O(5) quantum rotors on the cross-linked ladder

Each site of the infinite cross-linked ladder (two legs, with both diagonals in every square) has a unit vector n with 5 components, whose squared angular momentum L² has levels l(l + 3). A site has 2 leg bonds, 1 rung bond and 2 diagonal bonds.
H = ½ Σ L_i² − 3 Σ_leg n_i·n_j − 6 Σ_rung n_i·n_j − 3 Σ_diagonal n_i·n_j.
Bound the ground-state energy per site, e.

Bounds are rounded outwards (lower ones down, upper ones up). Gaps come from the printed bounds.

Write the coupling as −9n·γn, where the matrix γ has 1/6 on leg bonds, 1/3 on rung bonds and 1/6 on diagonal bonds. Then −1 ≤ γ ≤ 1, and dropping L² gives e ≥ −9. Next give each bond the share |γ_ij| of its ends' kinetic energy. Its ground state is rotation invariant, and there it is |γ_ij| times the pendulum L² − 18 cos θ, with cos θ = n_i·n_j, which is tridiagonal on the zonal harmonics C_l, since cos θ C_l = ((l + 3)C_(l+1) + l C_(l−1))/(2l + 3). Its off-diagonal entries are negative, so putting any positive numbers in place of the C_l bounds it by the least ratio of a row's value to its C_l. Successive ratios C_l/C_(l−1) = 0.471, 0.336, 0.248, 0.191, 0.186, 1, 1, … give at least −8.496. The shares add up to ½ per site, so e ≥ −4.248.

Completing a square gives L_i² ≥ div F_i − F_i² for any tangent field F_i. For a matrix B = b(γ), let F_i be the part of (Bn)_i tangent to the sphere, and s = n_i·(Bn)_i. Then L_i² ≥ 4(B_ii − s) + s² − (Bn)_i², and s² − 4s ≥ −4. What is left of H is a quadratic form in unit vectors, which its extreme eigenvalue bounds, so
e ≥ 2 tr b − 2 − ½ max(b² + 18γ),
with the trace taken per site and the maximum over −1 ≤ γ ≤ 1. Closed walks, with steps u = 1/6, v = 1/3 and w = 1/6, give tr γ² = 2u² + v² + 2w² = 2/9, tr γ³ = 12uvw = 1/9, tr γ⁴ = 6u⁴ + 12u²v² + 36u²w² + v⁴ + 12v²w² + 6w⁴ = 10/81 and tr γ⁵ = 120u³vw + 40uv³w + 120uvw³ = 25/243, while tr γ = 0.
b = 3.67 − 2.45γ has tr b = 3.67 and b² + 18γ = 13.4689 + 0.017γ + 6.0025γ² ≤ 19.489, so e ≥ −4.405.
b = 4.24 − 2.45γ − 1.23γ² has tr b ≈ 3.96667 and b² + 18γ = 17.9776 − 2.776γ − 4.4279γ² + 6.027γ³ + 1.5129γ⁴ ≤ 18.314, so e ≥ −3.224.
b = 4.26 − 2.24γ − 1.01γ² − 0.52γ³ has tr b ≈ 3.97778 and b² + 18γ = 18.1476 − 1.0848γ − 3.5876γ² + 0.0944γ³ + 3.3497γ⁴ + 1.0504γ⁵ + 0.2704γ⁶ ≤ 18.241, so e ≥ −3.165.
The spherical model's b = √(18.00255 − 18γ) has tr b ≥ 4.0095 by Gauss quadrature, so e ≥ −2.983.

From above, independent rotors with |ψ|² = exp(κ cos θ) have ⟨cos θ⟩ = m(κ) = I_(5/2)(κ)/I_(3/2)(κ) and energy ½κm − 9m². At κ = 6.6, m = 0.7240 and e ≤ −2.328. The bound from a Jastrow state, |ψ|² = exp(−0.3 × potential energy), is only −0.940. If |ψ|² is the distribution of the directions of correlated Gaussian vectors, the bound is only −2.185.

The table collects the lower bounds, by the degree of b. Gaps to −2.328 are relative to the best trial state's |e|, 2.328.
method | e ≥ | gap | seconds
single bonds | −4.248 | 82% | –
degree 1 | −4.405 | 89% | 0.004
degree 2 | −3.224 | 38% | 0.008
degree 3 | −3.165 | 36% | 0.009
degree 5 | −3.044 | 31% | 0.02
degree 8 | −3.005 | 29% | 0.09
square root | −2.983 | 28% | 0.3
So −2.983 ≤ e ≤ −2.328. Second-order perturbation theory gives −(9 + 1/2 × 36 + 9)/20 ≈ −1.800, above a trial state. Spin waves give −9 + 2 × 4.009 ≈ −0.98, above a trial state.

With the coupling scaled, and the better lower bound's gap relative to the size of the upper bound:
factor | e ≥ (bonds) | e ≥ (square root) | e ≤ | state | gap
1/8 | −0.1227 | −0.0406 | −0.0271 | Jastrow | 50%
1/4 | −0.455 | −0.185 | −0.113 | Gaussian | 64%
1/2 | −1.490 | −0.827 | −0.530 | Gaussian | 56%
2 | −10.77 | −8.67 | −7.78 | product | 11%
4 | −25.28 | −21.97 | −20.80 | product | 5.6%
16 | −121.32 | −113.93 | −111.81 | product | 1.9%